Hydrogen at the focus of a hard half spheroid

Let r₁ and r₂ be the distances from z = −3 and z = 3 on the axis. An electron is kept to r₁ + r₂ < 30 and z > 0, with ψ = 0 on the boundary and H = −½∇² − 1/r₂, in atomic units. Enclose E, the lowest level with L_z = 1, in the 3D continuum.

Bounds are rounded outwards (lower ones down, upper ones up), as are the least and greatest ratios before they are added. Gaps come from the printed numbers.

Removing the wall gives E ≥ −1/8. The ball of radius 3 about the nucleus fits inside, so a local-energy bound in it gives E ≤ 0.4813. The ball of radius 15 contains the cavity, so a local-energy bound in it gives E ≥ −0.1248.

With ξ, η = (r₁ ± r₂)/6 and ψ = (x + iy) f(ξ)g(η), 2r₁r₂(H − ε)ψ/ψ = α(ξ) + β(η), where
  αf = (1 − ξ²)f″ − 4ξf′ − (18εξ² + 6ξ)f,
  βg = (η² − 1)g″ + 4ηg′ + (18εη² − 6η)g.
For positive f and g that vanish at the wall, min α + min β ≥ 0 proves E ≥ ε, and max α + max β ≤ 0 proves E ≤ ε, since (H − ε)ψ/ψ then has one sign (Barta). Put ξ = 1 + 4t in f and η = 1 − t in g, with derivatives in t from now on. When a quotient's numerator and denominator are expanded in t^j(1 − t)^(n − j), it is a weighted mean of the ratios of their coefficients.

At ε = −0.13:
  αf = −(½t + t²)f″ − (1 + 4t)f′ − (3.66 + 5.28t − 37.44t²)f, and a finite α needs f″(1) = −(10/3)f′(1),
  f = (1 − t)(119 − 473t + 854t² − 874t³ + 529t⁴ − 178t⁵ + 26t⁶) = 119 − 592t + 1327t² − 1728t³ + 1403t⁴ − 707t⁵ + 204t⁶ − 26t⁷,
  α = (156.46 + 81.86t − 95.84t² − 5868.4t³ + 19124.34t⁴ − 26396.2t⁵ + 18830.44t⁶ − 6801.6t⁷ + 973.44t⁸)/(119 − 473t + 854t² − 874t³ + 529t⁴ − 178t⁵ + 26t⁶),
  with ratios 156.46/119 ≈ 1.315, 1333.54/479 ≈ 2.784, 4858.06/875 ≈ 5.552, 4037.38/981 ≈ 4.116, 2162.04/744 ≈ 2.906, 1127.22/387 ≈ 2.913, 366.22/135 ≈ 2.713, 75.7/29 ≈ 2.610, 4.5/3 ≈ 1.500.
  βg = −(2t − t²)g″ − (4 − 4t)g′ − (8.34 − 10.68t + 2.34t²)g, and a finite β needs g″(1) = 0,
  g = (1 − t)(15 − 12t + 7t² − 2t³ + t⁴) = 15 − 27t + 19t² − 9t³ + 3t⁴ − t⁵,
  β = (−17.1 + 32.28t − 43.64t² + 15.52t³ − 6.08t⁴ + 15.36t⁵ − 2.34t⁶)/(15 − 12t + 7t² − 2t³ + t⁴),
  with ratios −17.1/15 ≈ −1.140, −70.32/78 ≈ −0.902, −138.74/172 ≈ −0.807, −178.24/206 ≈ −0.865, −155.06/142 ≈ −1.092, −66/54 ≈ −1.222, −6/9 ≈ −0.667.
Since 1.31 − 1.23 > 0, E ≥ −0.13.

At ε = −0.07:
  αf = −(½t + t²)f″ − (1 + 4t)f′ − (4.74 + 13.92t − 20.16t²)f,
  f = (1 − t)(26 − 54t + 47t² − 19t³ + 3t⁴) = 26 − 80t + 101t² − 66t³ + 22t⁴ − 3t⁵,
  α = (−43.24 − 8.96t + 536.06t² − 1201.82t³ + 1077.78t⁴ − 424.8t⁵ + 60.48t⁶)/(26 − 54t + 47t² − 19t³ + 3t⁴),
  with ratios −43.24/26 ≈ −1.663, −268.4/102 ≈ −2.631, −157.34/167 ≈ −0.942, −11.98/149 ≈ −0.080, −49.52/78 ≈ −0.635, −34.7/23 ≈ −1.509, −4.5/3 ≈ −1.500.
  βg = −(2t − t²)g″ − (4 − 4t)g′ − (7.26 − 8.52t + 1.26t²)g,
  g = (1 − t)(5 − 4t + 2t²) = 5 − 9t + 6t² − 2t³,
  β = (−0.3 − 0.36t − 18.9t² + 22.08t³ − 2.52t⁴)/(5 − 4t + 2t²),
  with ratios −0.3/5 ≈ −0.060, −1.56/16 ≈ −0.098, −21.78/20 ≈ −1.089, −18/12 ≈ −1.500, 0/3 ≈ 0.000.
Since −0.08 + 0.00 < 0, E ≤ −0.07.

Polynomials fitted to flatten α and β do better, and are checked exactly. Numerical solutions guide the fits and each ε. The ranges are taken at ε ≈ E, and gaps are relative to the free level's binding 1/8. Degrees 2, 3 and 4 gave no enclosure.
degree | range of α | range of β | lower | upper | relative gap | seconds
6 | 0.44 | 0.025 | −0.113 | −0.097 | 0.13 | 0.3
8 | 0.011 | 0.0012 | −0.10019 | −0.09994 | 0.0020 | 0.2
11 | 0.0011 | 1.1e-5 | −0.100099 | −0.100079 | 1.6e-4 | 0.1
15 | 7.2e-6 | 1.6e-8 | −0.10008898 | −0.10008885 | 1.0e-6 | 0.2
α and β approach the separation constants 0.6975 and −0.6975 (uncertified).

Scaling the wall and both foci together:
focus's z | lower | upper
2.1 | −0.06926 | −0.06925
2.7 | −0.09369 | −0.09368
3 | −0.10009 | −0.10008
4.2 | −0.11395 | −0.11394